NH⁷⁺ at a bond length of 0.6: from a local energy fitted at a few configurations to a proof

An electron moves around two fixed nuclei on the z axis: A, of charge 7, at z = −0.3, and B, of charge 1, at z = 0.3. Its distances are a from A and b from B. E is the ground-state energy. In atomic units, without the constant Coulomb energy between A and B,
  H = −∇²/2 + V, with V = −7/a − 1/b.
A large variational calculation gives E ≈ −26.1733 (computed), and the continuum starts at 0. The task is to prove a lower bound without a basis set.

The configurations are |a − b| ≤ 0.6 ≤ a + b. Let c = (a² + b² − 0.36)/(2ab), the cosine of the angle between the directions to A and B. The lowest state is unique and has no nodes, so it is a function of a and b. With Δ = ∇²,
  |∇a|² = 1, |∇b|² = 1, ∇a·∇b = c, Δa = 2/a, Δb = 2/b.

The local energy of φ = exp(−S) is
  W = Hφ/φ = V + ΔS/2 − |∇S|²/2.
For any state ψ of this form, integration by parts gives ⟨ψ|H − W|ψ⟩ = ∫|∇ψ − ψ∇φ/φ|²/2 ≥ 0, so E ≥ inf W (Barta's inequality). Here S must be finite inside the region. It may have cusps, but no kink across a surface, which would add a delta function to W. It is easy to choose the coefficients that maximize the lowest W on a sample of configurations, but that proves nothing, since the optimum tends to push W down wherever it is not sampled. So minimize W numerically to find a counterexample, a simple configuration where W is lower, add it to the sample, and optimize again. The coefficients are rounded one at a time, optimizing the rest again. Rounding can lower W a little. The final bound is a round number just below inf W, and its gap to E comes from the printed numbers. Where W can diverge, the constraint is that its leading coefficient is not negative. Limits are for ε → 0⁺.

Take S = αa + βb + γ ln(0.9 − a + b) + δ ln(0.3 + a + b), for which
  ∂S/∂a = α + δ/(0.3 + a + b) − γ/(0.9 − a + b),
  ∂S/∂b = β + δ/(0.3 + a + b) + γ/(0.9 − a + b),
  ΔS = 2α/a + 2β/b + 2δ/(a(0.3 + a + b)) + 2δ/(b(0.3 + a + b)) − 2δ/(0.3 + a + b)² − 2δc/(0.3 + a + b)² − 2γ/(a(0.9 − a + b)) + 2γ/(b(0.9 − a + b)) − 2γ/(0.9 − a + b)² + 2γc/(0.9 − a + b)².
The last two terms of S were picked by scanning about 45 simple ones, with constants sized from the variational wave function. That scan already optimized S over all configurations, and proved E ≥ −26.216 with
  S = 7.33a − 0.127b + 0.383 ln(0.9 − a + b) − 0.063 ln(0.3 + a + b).
Here the coefficients are found again from a sample, and the known optimum's gap to E sets how finely to round, and when to stop.

Begin with a sample of typical configurations, drawn at random from the variational wave function and moved to the nearest points of a coarse grid:
  a = 0.05, b = 0.55 (between A and B, on the side of A): W ≈ −141.818 + 20α + 1.81818β − 14.0074γ + 24.2424δ − (0.707107α − 0.707107β − 1.01015γ)²
  a = 0.11, b = 0.69 (on the side of A): W ≈ −65.086 + 9.0909α + 1.4493β − 5.2342γ + 8.0576δ − (0.70711α + 0.59717β − 0.074279γ + 1.1857δ)² − (0.37866β + 0.25585γ + 0.34424δ)²
  a = 0.3, b = 0.7 (on the side of A): W ≈ −24.762 + 3.3333α + 1.4286β − 1.747γ + 2.7613δ − (0.70711α + 0.37039β − 0.25901γ + 0.82884δ)² − (0.60234β + 0.46334γ + 0.46334δ)²
  a = 0.25, b = 0.75 (on the side of A): W ≈ −29.333 + 4α + 1.3333β − 2.0544γ + 3.0927δ − (0.70711α + 0.49969β − 0.14816γ + 0.9283δ)² − (0.50031β + 0.35737γ + 0.38485δ)²
  a = 0.2, b = 0.5 (on the side of A): W = −α²/2 + 7αβ/20 + 9αγ/8 − 13αδ/20 − β²/2 − 9βγ/8 − 13βδ/20 − 15γ²/16 − 13δ²/20 + 5α + 2β − 55γ/16 + 127δ/20 − 37
  a = 0.21, b = 0.79 (on the side of A): W ≈ −34.599 + 4.7619α + 1.2658β − 2.3947γ + 3.4954δ − (0.70711α + 0.65681β − 0.033983γ + 1.0492δ)² − (0.26191β + 0.17697γ + 0.20147δ)²
The last was added because the fit to the others lost too much in rounding.

Round 1. The best coefficients for the sample are about δ = −1.16, γ = −7.91, β = 6.6507 and α = 2.2596, and the lowest W in it is then −25.724. That is above the computed E, so W must be lower somewhere else.
A counterexample is a = 0.6 + ε, b = ε (at B), where
  εW → β + 10γ/3 + 10δ/9 − 1.
With these coefficients that is −22, so W → −∞. Add it to the sample.

Round 2. The best coefficients for the sample are about δ = −0.048, γ = 0.355, β = −0.1278 and α = 7.2963, and the lowest W in it is then −26.183.
A counterexample is a = 0.595, b = 0.005 (between A and B, on the side of B), where
  W ≈ −211.765 + 1.68067α + 200β + 618.928γ + 224.09δ − (0.707107α − 0.707107β − 4.56198γ)².
With these coefficients that is −29.28. Add it to the sample.

Round 3. The best coefficients for the sample are about δ = −0.047, γ = 0.361, β = −0.1328 and α = 7.2996, and the lowest W in it is then −26.185.
A counterexample is a = 0.585, b = 0.015 (between A and B, on the side of B), where
  W ≈ −78.632 + 1.7094α + 66.667β + 178.47γ + 75.973δ − (0.70711α − 0.70711β − 4.2855γ)².
With these coefficients that is −27.90. Add it to the sample.

Round 4. The best coefficients for the sample are about δ = −0.045, γ = 0.372, β = −0.1423 and α = 7.3055, and the lowest W in it is then −26.187.
A counterexample is a = 0.57, b = 0.03 (between A and B, on the side of B), where
  W ≈ −45.614 + 1.7544α + 33.333β + 72.287γ + 38.986δ − (0.70711α − 0.70711β − 3.9284γ)².
With these coefficients that is −26.883. Add it to the sample.

Round 5. The best coefficients for the sample are about δ = −0.043, γ = 0.382, β = −0.1512 and α = 7.3107, and the lowest W in it is then −26.189.
A counterexample is a = 0.55, b = 0.05 (between A and B, on the side of B), where
  W ≈ −32.727 + 1.8182α + 20β + 32.955γ + 24.242δ − (0.70711α − 0.70711β − 3.5355γ)².
With these coefficients that is −26.325. Add it to the sample.

Round 6. The best coefficients for the sample are about δ = −0.042, γ = 0.386, β = −0.155 and α = 7.3126, and the lowest W in it is then −26.190.
A counterexample is a = 0.1, b = 0.6 (on the side of A), where
  W = −α²/2 − αβ/12 + 55αγ/84 − 13αδ/12 − β²/2 − 55βγ/84 − 13βδ/12 − 275γ²/588 − 13δ²/12 + 10α + 5β/3 − 3775γ/588 + 127δ/12 − 215/3.
With these coefficients that is −26.235. Add it to the sample.

Round 7. The best coefficients for the sample are about δ = −0.059, γ = 0.39, β = −0.145 and α = 7.3375, and the lowest W in it is then −26.207.
A counterexample is a = 0.1, b = 0.5 (between A and B, on the side of A), where
  W ≈ −72 + 10α + 2β − 7.3373γ + 13.333δ − (0.70711α − 0.70711β − 1.0879γ)².
With these coefficients that is −26.248. Add it to the sample.

Round 8. The best coefficients for the sample are about δ = −0.062, γ = 0.385, β = −0.132 and α = 7.3327, and the lowest W in it is then −26.208.
A counterexample is a = 0.07, b = 0.53 (between A and B, on the side of A), where
  W ≈ −101.8868 + 14.28571α + 1.886792β − 10.19817γ + 17.96945δ − (0.7071068α − 0.7071068β − 1.039863γ)².
With these coefficients that is −26.218. Add it to the sample.

Round 9. The best coefficients for the sample are about δ = −0.059, γ = 0.385, β = −0.135 and α = 7.3305, and the lowest W in it is then −26.209.
A counterexample is a = 0.17, b = 0.63 (on the side of A), where
  W ≈ −42.764 + 5.8824α + 1.5873β − 3.5327γ + 5.7103δ − (0.70711α + 0.21722β − 0.36021γ + 0.84029δ)² − (0.67292β + 0.49479γ + 0.61174δ)².
With these coefficients that is −26.218. Add it to the sample.

Round 10. The best coefficients for the sample are about δ = −0.064, γ = 0.383, β = −0.126 and α = 7.3313, and the lowest W in it is then −26.213.
No configuration is much lower now. With S = 7.3313a − 0.126b + 0.383 ln(0.9 − a + b) − 0.064 ln(0.3 + a + b), the inequality W ≥ −26.216, with its denominators cleared, was verified rigorously for all configurations by Bernstein subdivision. That proves E ≥ −26.216, which leaves a gap of 0.043 to the computed E. This bound is the same as the one that the scan had already proved. Without rounding, the lowest W in the sample could reach −26.212 (computed). So no coefficients can give more than about that, and the rest of the gap needs more terms.